Is there a gap in a chain of 3 species with biased exchange?

Each site of an infinite chain has the states |0⟩, |1⟩, |2⟩, and H = Σhᵢ, where hᵢ acts on 2 consecutive sites as P₁ + P₂ + 2P₃ + (1/4)P₄, with orthogonal projectors on
P₁: |01⟩ − 4|10⟩
P₂: |02⟩ − 2|20⟩
P₃: 2|12⟩ − 3|21⟩
P₄: the span of |11⟩, |22⟩
Bound Δ, the infimum of the positive spectrum over all finite defects and domain walls between zero-energy states.

All bounds are rounded outwards (lower ones down, upper ones up). The percentage after “at least” comes from the printed bounds, and is rounded down.

The moves conserve the counts N(1) and N(2). Up to period 3, the repeating pattern on which no term acts is 0.

Upper bounds. H maps a finite defect in such patterns only to other shapes and positions of it, and any positive level among these is at least Δ (z is the Bloch phase per step, tried at ±1). A search of hundreds of defects for low levels gave these examples:
- …000 1 000… only hops, in steps of 1. On it 17H = 17 − 4z − 4z⁻¹. At z = 1 this is 9/17.
- …000 2 000… only hops, in steps of 1. On it 5H = 5 − 2z − 2z⁻¹. At z = 1 this is 1/5.

On 3 sites, h₁+h₂ splits the strings on which it acts into connected classes:
001 010 100: [[1,−4,0], [−4,17,−4], [0,−4,16]]/17, eigenvalues 0, 13/17, 21/17
002 020 200: [[1,−2,0], [−2,5,−2], [0,−2,4]]/5, eigenvalues 0, 3/5, 7/5
011 101 110: [[21,−16,0], [−16,68,−16], [0,−16,81]]/68, characteristic polynomial 4624x³ − 11560x² + 8125x − 1317, eigenvalues 0.231, 0.902, 1.37
012 021 102 120 201 210: [[745,−1020,−260,0,0,0], [−1020,1751,0,0,−442,0], [−260,0,1261,−442,0,0], [0,0,−442,1564,0,−1020], [0,−442,0,0,949,−260], [0,0,0,−1020,−260,2570]]/1105, eigenvalues 0, 0.625, 0.789, 1.39, 2.25, …
022 202 220: [[9,−8,0], [−8,20,−8], [0,−8,21]]/20, characteristic polynomial 400x³ − 1000x² + 661x − 93, eigenvalues 0.192, 0.804, 1.50
111 (and 1 more with this spectrum): 1/2
112 121 211 (and 1 more with this spectrum): [[45,−48,0], [−48,104,−48], [0,−48,85]]/52, characteristic polynomial 2704x³ − 12168x² + 12737x − 1890, eigenvalues 0.177, 1.31, 3.01

Lower bounds. Let εₘ be the least nonzero level of m consecutive terms with open ends. Terms more than 1 apart commute, so their products are ≥ 0, and ‖h‖ ≤ 2. Squaring the block and adding its translates, as Knabe did, then gives Δ ≥ (mεₘ − 2)/(m − 1), which no length below makes positive. A semidefinite program also finds a γ for which H² − γH splits into positive m-term pieces and positive distant products, so Δ ≥ γ.
m | largest matrix | εₘ ≥ | in the class of | unknowns in the program | γ | seconds
2 | 6 | 0.1772 | 112 | 5 | 0.107 | 0.04
3 | 12 | 0.1569 | 0122 | 47 | 0.199999 | 0.07
4 | 30 | 0.1494 | 00122 | – | not run | 0.03
5 | 90 | 0.1464 | 000122 | – | not run | 0.07
6 | 210 | 0.1450 | 0000122 | – | not run | 0.4

A short certificate, checked exactly, is M = (25/38){h₁,h₂} + (13/38){h₂,h₃} + {h₁,h₃} + ΣᵢΣ_P aᵢ(P) g(P) Pᵢ ≥ 0, where h = Σg(P) P:
projector | g | a₁, a₂, a₃ | g − Σa
P₁ | 1 | 1/3, 1/3, 2/15 | 1/5
P₂ | 1 | 5/19, 2/5, 13/95 | 1/5
P₃ | 2 | 1/2, 1, 3/10 | 1/5
P₄ | 1/4 | −1/3, 1/3, 1/20 | 1/5
The anticommutators have total weight 1 at each distance up to 2, as in H², and farther terms commute and have products ≥ 0. So the translates of M add up to at most H² − (1/5)H, and Δ ≥ 1/5. On the tightest classes of connected states on which a term acts, M is
0002 0020 0200 2000: [[13,−39,26,0], [−39,142,−153,50], [26,−153,277,−150], [0,50,−150,100]]/475, characteristic polynomial x²(9025x² − 10108x + 1495), eigenvalues 0 (×2), 0.175, 0.945
the 12 strings connected to 0012: eigenvalues 0, 0.00581, 0.0322, 0.180, 0.289, …
0022 0202 0220 2002 2020 2200: eigenvalues 0.00311, 0.0376, 0.301, 0.414, …
the 12 strings connected to 0122: eigenvalues 0.00549, 0.0575, 0.117, 0.378, …

The certificate meets the last defect's level, so Δ = 1/5 exactly. The level ε₆ ≤ 0.1451, with <1, 1, 3, 8, 22, 66% of its energy on successive terms, lies at least 27% below Δ: the ends put it inside the bulk gap.